Is the ground state in a magnetic field rotationally symmetric?

(a) A particle in the plane has H = −∇² − BL + B²r²/4 + v, with L its angular momentum, B = 10 and v = r⁴/4 + 2/r. Let E(m) be its lowest energy with L = m. Without a field the ground state has m = 0. Prove or refute that it still has.
(b) As in (a), with v = r⁴ + 2/r.
(c) As in (a), with v = 4r⁴ + 2/r.

Bounds are rounded outwards (lower ones down, upper ones up). Differences and percentages come from the rounded numbers as printed.

(a) For ψ = rᵐe^(imθ)f(r) with m ≥ 0, f is a radial function in 2m + 2 dimensions with V = v + B²r²/4 − mB, and E(−m) = E(m) + 2mB.

For m = 5, V = r⁴/4 + 25r² − 50 + 2/r. The state f = e^(−a²r²/2) has ⟨rⁿ⁺²⟩/⟨rⁿ⟩ = (n + 12)/(2a²) and ⟨r⟩ = 693√π/(512a), and kinetic energy 6a². So ⟨H⟩ = 6a² + 21/(2a⁴) + 150/a² − 50 + 63√π·a/128, which has a minimum near a = 2.23, and a = 7/3 gives E(5) ≤ 98/3 + 243/686 + 1350/49 − 50 + 147√π/128 < 12.61.

For m = 0, V = r⁴/4 + 25r² + 2/r. For real W(r), integrating ‖ψ′ + Wψ‖² by parts gives H = A†A + U, with A = d/dr + W and U = V + div W − W², where div W = W′ + W/r (it is enough to treat ψ that vanish near r = 0). As A†A ≥ 0, E(0) ≥ inf U, and a number lies under U if the difference can be written with no negative term. With W = ar, U = r⁴/4 + (25 − a²)r² + 2a + 2/r, and inf U is largest near a = 4.10. For W = 4r,
  div W = 8 and W² = 16r²
  U = r⁴/4 + 9r² + 8 + 2/r
  r(U − 14) = r⁵/4 + 9r³ − 6r + 2 = (r − 1/2)²(r³/4 + 8r + 8) + r⁴/4 + 15r³/16 ≥ 0
so E(0) ≥ 14.

So the claim is false. Uncertified, the levels for m = 0 to 5 are 16.831, 13.909, 13.059, 12.665, 12.463 and 12.369. The proved E(0) − E(5) ≥ 14 − 12.61 = 1.39 is 31% of the numerical difference.

(b) For m = 3, V = r⁴ + 25r² − 30 + 2/r. The state f = e^(−a²r²/2) has ⟨rⁿ⁺²⟩/⟨rⁿ⟩ = (n + 8)/(2a²) and ⟨r⟩ = 35√π/(32a), and kinetic energy 4a². So ⟨H⟩ = 4a² + 20/a⁴ + 100/a² − 30 + 5√π·a/8, which has a minimum near a = 2.25, and a = 7/3 gives E(3) ≤ 196/9 + 1620/2401 + 900/49 − 30 + 35√π/24 < 13.41.

For m = 0, V = r⁴ + 25r² + 2/r. With W = ar, U = r⁴ + (25 − a²)r² + 2a + 2/r, and inf U is largest near a = 4.13. For W = 4r,
  div W = 8 and W² = 16r²
  U = r⁴ + 9r² + 8 + 2/r
  r(U − 14) = r⁵ + 9r³ − 6r + 2 = (r − 1/2)²(r³ + 8r + 8) + r⁴ + 3r³/4 ≥ 0
so E(0) ≥ 14.

So the claim is false. Uncertified, the levels for m = 0 to 5 are 16.930, 14.114, 13.435, 13.268, 13.345 and 13.582. The proved E(0) − E(3) ≥ 14 − 13.41 = 0.59 is 16% of the numerical difference.

(c) For m = 2, V = 4r⁴ + 25r² − 20 + 2/r. The state f = e^(−a²r²/2) has ⟨rⁿ⁺²⟩/⟨rⁿ⟩ = (n + 6)/(2a²) and ⟨r⟩ = 15√π/(16a), and kinetic energy 3a². So ⟨H⟩ = 3a² + 48/a⁴ + 75/a² − 20 + 3√π·a/4, which has a minimum near a = 2.31, and a = 7/3 gives E(2) ≤ 49/3 + 3888/2401 + 675/49 − 20 + 7√π/4 < 14.83.

For m = 0, V = 4r⁴ + 25r² + 2/r. With W = br + a, U = 4r⁴ + (25 − b²)r² − 2abr + 2b − a² + (a + 2)/r, and inf U is largest near a = −1.30 and b = 6.34. For W = 19r/3 − 4/3,
  div W = 38/3 − 4/(3r) and W² = 361r²/9 − 152r/9 + 16/9
  U = 4r⁴ − 136r²/9 + 152r/9 + 98/9 + 2/(3r)
  r(U − 50/3) = 4r⁵ − 136r³/9 + 152r²/9 − 52r/9 + 2/3 = (r − 1)²[4r(r − 1/3)² + 10(r − 11/45)² + 28/405] + 2r⁴/3 ≥ 0
so E(0) ≥ 50/3 > 16.66.

So the claim is false. Uncertified, the levels for m = 0 to 4 are 17.298, 14.865, 14.788, 15.397 and 16.408. The proved E(0) − E(2) ≥ 16.66 − 14.83 = 1.83 is 73% of the numerical difference.